Three strictly correlated electrons in a dot of 16 squares

In the continuous plane, the density ρ is constant on unit squares, listed with their lowest corners: A (2,0) 0.15, B (3,0) 0.15, C (0,1) 0.1, D (1,1) 0.2, E (2,1) 0.25, F (3,1) 0.25, G (4,1) 0.15, H (0,2) 0.15, J (1,2) 0.25, K (2,2) 0.3, L (3,2) 0.25, M (4,2) 0.15, P (1,3) 0.2, Q (2,3) 0.25, R (4,3) 0.1, Y (2,4) 0.1. Pairs at distance d repel with w = 1/d. V is the least mean repulsion of any plan, a joint distribution of the 3 positions with density ρ.

Bounds on V are rounded outwards (lower ones down, upper ones up). Gaps come from the printed numbers.

With ∫rρ = (7.8, 6.7) and ∫r²ρ = 42.50, the mean d² of a pair is at most (42.50 − 105.73/3) ≈ 7.26, which would need a fixed centre of mass. As w is falling and convex in d², V ≥ 1.113.

A plan on cell centres becomes a continuous one, with the same distances, when all particles slide together across their cells. This one gives V ≤ 1.297:
probability | cells | d² | repulsion, rounded
0.15 | AJL | 5, 5, 4 | 0.4472 + 0.4472 + 0.5000 = 1.3944
0.05 | BJL | 8, 4, 4 | 0.3536 + 0.5000 + 0.5000 = 1.3536
0.1 | BKY | 5, 17, 4 | 0.4472 + 0.2425 + 0.5000 = 1.1897
0.05 | CFQ | 9, 8, 5 | 0.3333 + 0.3536 + 0.4472 = 1.1341
0.05 | CKM | 5, 17, 4 | 0.4472 + 0.2425 + 0.5000 = 1.1897
0.2 | DFQ | 4, 5, 5 | 0.5000 + 0.4472 + 0.4472 = 1.3944
0.05 | EJR | 2, 8, 10 | 0.7071 + 0.3536 + 0.3162 = 1.3769
0.05 | ELP | 2, 5, 5 | 0.7071 + 0.4472 + 0.4472 = 1.6015
0.1 | EMP | 5, 5, 10 | 0.4472 + 0.4472 + 0.3162 = 1.2106
0.05 | EPR | 5, 8, 9 | 0.4472 + 0.3536 + 0.3333 = 1.1341
0.15 | GHK | 17, 5, 4 | 0.2425 + 0.4472 + 0.5000 = 1.1897

For a lower bound, take any plan and round each coordinate up or down at random, independently and without bias, to a mesh of spacing h. That adds a variance of h²/6 on average, so if w″ ≤ κ the repulsion rises by at most κh²/6 for each pair and axis, or κh² in all. Lowering 1/d to (3c² − d²)/(2c³) for d < c makes κ = 2/c³. Whatever the plan, each cell's weight goes equally to its corners, giving node occupations m. So for any potential u on the nodes, the rounded plan costs at least the mesh bound, Σmu + min(repulsion − Σu), minimized over all their configurations. For h = 1 and c = 2.5, with an optimal u rounded:
y = 0, x = 2, 3, 4: m = 0.0375, 0.075, 0.0375; u = 0.138, 0.138, 0.063
y = 1, x = 0, 1, 2, 3, 4, 5: m = 0.025, 0.075, 0.15, 0.2, 0.1375, 0.0375; u = 0.029, 0.184, 0.325, 0.346, 0.226, 0.044
y = 2, x = 0, 1, 2, 3, 4, 5: m = 0.0625, 0.175, 0.25, 0.2625, 0.2, 0.075; u = 0.08, 0.292, 0.438, 0.454, 0.309, 0.1
y = 3, x = 0, 1, 2, 3, 4, 5: m = 0.0375, 0.15, 0.25, 0.2, 0.125, 0.0625; u = 0.046, 0.25, 0.402, 0.4, 0.253, 0.078
y = 4, x = 1, 2, 3, 4, 5: m = 0.05, 0.1375, 0.0875, 0.025, 0.025; u = 0.121, 0.214, 0.19, 0.113, 0
y = 5, x = 2, 3: m = 0.025, 0.025; u = 0.045, 0.04
Rounded down, Σmu is 0.8504 and the minimum is 0.2770, with particles at (3, 1), (1, 3) and (4, 4).

Finer meshes, with upper bounds from sliding plans across cells of side h (the best of which stands for V in gap/V), give
h | nodes | c | mesh bound | κh², rounded up | V ≥ | V ≤ | gap/V | time
1 | 28 | 2.5 | 1.127 | 0.128 | 0.999 | 1.297 | 24% | 0.03 s
1/2 | 87 | 2.2 | 1.192 | 0.047 | 1.145 | 1.251 | 8.6% | 0.1 s
1/3 | 178 | 2.1 | 1.207 | 0.024 | 1.183 | 1.242 | 4.8% | 0.7 s
1/4 | 301 | 2.1 | 1.209 | 0.014 | 1.195 | 1.239 | 3.6% | 3 s

Averages over the finest plan (uncertified):
one electron in | the others' centre | nearest neighbour
A, around (2.5, 0.5) | (2.7, 2.8) | 2.2
B, around (3.5, 0.5) | (2.0, 2.6) | 2.3
C, around (0.5, 1.5) | (3.0, 2.3) | 2.5
D, around (1.5, 1.5) | (3.0, 2.8) | 2.1
E, around (2.5, 1.5) | (3.0, 2.9) | 2.0
F, around (3.5, 1.5) | (1.8, 2.7) | 2.0
G, around (4.5, 1.5) | (1.9, 2.6) | 2.3
H, around (0.5, 2.5) | (3.3, 1.9) | 2.3
J, around (1.5, 2.5) | (3.4, 2.0) | 2.0
K, around (2.5, 2.5) | (2.6, 1.9) | 2.0
L, around (3.5, 2.5) | (2.0, 2.0) | 2.0
M, around (4.5, 2.5) | (2.0, 2.2) | 2.3
P, around (1.5, 3.5) | (3.2, 1.8) | 2.2
Q, around (2.5, 3.5) | (2.6, 1.6) | 2.1
R, around (4.5, 3.5) | (2.2, 2.0) | 2.6
Y, around (2.5, 4.5) | (2.6, 1.8) | 2.5